A particle in a floor plan of eleven rectangles

· A · · ·
· B · · ·
C D E · ·
F G H I J
· K · · ·

The columns are 3, 1, 4, 2 and 1 wide, and the rows, from the top, 2, 2, 4, 3 and 2 high. Bound the lowest eigenvalue λ of the continuum −∇² in the lettered region, with ψ = 0 on its walls. How much does λ rise when one rectangle is removed?

Bounds, including those on each rise, are rounded outwards (lower ones down, upper ones up). Gaps and rises come from the printed bounds.

Enlarging the region lowers λ, so the enclosing 11×13 box gives λ ≥ π²(1/121 + 1/169) ≥ 0.1399. Rounding it into a disc of the same area 71 also lowers it (Faber–Krahn), so λ ≥ 2.4048²π/71 ≥ 0.2558. Along a wall-to-wall chord of length ℓ, the kinetic energy is at least π²/ℓ² per unit probability. Summed over the axis-parallel chords through a point, 1/ℓ² is 1/169 + 1/121 = 290/20449 in G; 1/169 + 1/64 = 233/10816 in D; 1/121 + 1/49 = 170/5929 in F and H; 1/64 + 1/49 = 113/3136 in C and E; 1/121 + 1/9 = 130/1089 in I and J; 1/169 + 1 = 170/169 in A, B and K. So λ ≥ 290π²/20449 ≥ 0.1399.

The inscribed 8×7 rectangle CDEFGH gives λ ≤ 113π²/3136 ≤ 0.3557. A better trial state mixes the normalized ground states of two rectangles, each extended by zero: u₁ on CDEFGH (8×7, level 0.3557) and u₂ on FGHIJ (11×3, level 1.179). Where they overlap, (∫uᵢuⱼ, ∫∇uᵢ·∇uⱼ) is (0.433, 0.123) for u₁u₂. These are rounded to the safe side, and ψ = 25u₁ + u₂ has ∫ψ² ≥ 647.65 and ∫|∇ψ|² ≤ 229.6415, so λ ≤ 0.3546.

Hersch's method gives each shared edge its own number p, and adds p∫ψ² over that edge to the energy on one side and −p∫ψ² on the other, which changes nothing in total. Each rectangle then separates into intervals with these Robin coefficients at their ends (∞ at walls), and λ is at least the lowest rectangle's level. The table gives each interval's two coefficients and its ground state, with rounded constants and coordinates measured within the rectangle, and adds up the exact levels, each rounded down.

rectangle | x ends: ground state | y ends: ground state | level ≥
A | (∞, ∞): sin(πx) | (−3.087, ∞): sinh(3.09(2−y)) | 9.8696 − 9.5295 = 0.3401
B | (∞, ∞): sin(πx) | (−3.087, 3.087): exp(−3.087y) | 9.8696 − 9.5296 = 0.3400
C | (∞, −0.186): sin(0.367x) | (0.103, ∞): sin(0.449(4−y)) | 0.1349 + 0.2016 = 0.3365
D | (0.186, −0.014): cos(0.400x − 0.44) | (0.105, 3.087): sin(0.420(4−y) + 0.14) | 0.1601 + 0.1764 = 0.3365
E | (0.014, ∞): sin(0.401(4−x)) | (0.044, ∞): sin(0.419(4−y)) | 0.1611 + 0.1754 = 0.3365
F | (∞, −0.185): sin(0.369x) | (∞, −0.103): sin(0.448y) | 0.1358 + 0.2009 = 0.3367
G | (0.185, 0.007): cos(0.426x − 0.41) | (3.087, −0.105): sin(0.395y + 0.13) | 0.1815 + 0.1556 = 0.3371
H | (−0.007, 0.881): sin(0.304(4−x) + 0.33) | (∞, −0.044): sin(0.494y) | 0.0923 + 0.2440 = 0.3363
I | (−0.881, 1.241): sinh(0.872(2−x) + 0.87) | (∞, ∞): sin(πy/3) | −0.7598 + 1.0966 = 0.3368
J | (−1.241, ∞): sinh(0.871(1−x)) | (∞, ∞): sin(πy/3) | −0.7589 + 1.0966 = 0.3377
K | (∞, ∞): sin(πx) | (∞, −3.087): sinh(3.09y) | 9.8696 − 9.5295 = 0.3401

Hence λ ≥ 0.3363, set by H. Subdividing tightens this. Each row below uses the optimal p on its grid for the lower bound, and Rayleigh–Ritz with piecewise biquadratic functions for the upper one. Graded parts grow as 1:3:5:… from both ends.

parts per side | numbers p | functions | lower | upper | gap/upper | time
1 | 12 | 25 | 0.3366 | 0.3493 | 3.6% | 8 ms
2 equal | 68 | 137 | 0.3390 | 0.3458 | 2.0% | 20 ms
4 equal | 312 | 625 | 0.3414 | 0.3449 | 1.0% | 40 ms
8 equal | 1328 | 2657 | 0.3429 | 0.3446 | 0.49% | 0.2 s
8 graded | 1328 | 2657 | 0.34370 | 0.34439 | 0.20% | 0.2 s
16 graded | 5472 | 10945 | 0.34414 | 0.34436 | 0.064% | 0.8 s

The certificate's 0.3363 closes 91% of the gap between Faber–Krahn's 0.2558 and the upper bound 0.34436.

Removing a rectangle can only raise λ. The same method encloses the new level, here for six of the rectangles, favouring the well-occupied ones, beside the (uncertified) probability that each held before. Rises are measured from [0.34414, 0.34436].

removed | probability | lower | upper | rise
B, which cuts off A | <0.1% | 0.3461 | 0.3465 | 0.50% to 0.69%
C | 16% | 0.5318 | 0.5330 | 54% to 55%
D, which cuts off AB | 15% | 0.6750 | 0.6777 | 96% to 97%
E | 32% | 0.7369 | 0.7382 | 113% to 115%
G, which cuts off K | 8.5% | 0.5716 | 0.5745 | 65% to 67%
H, which cuts off IJ | 20% | 0.6055 | 0.6071 | 75% to 77%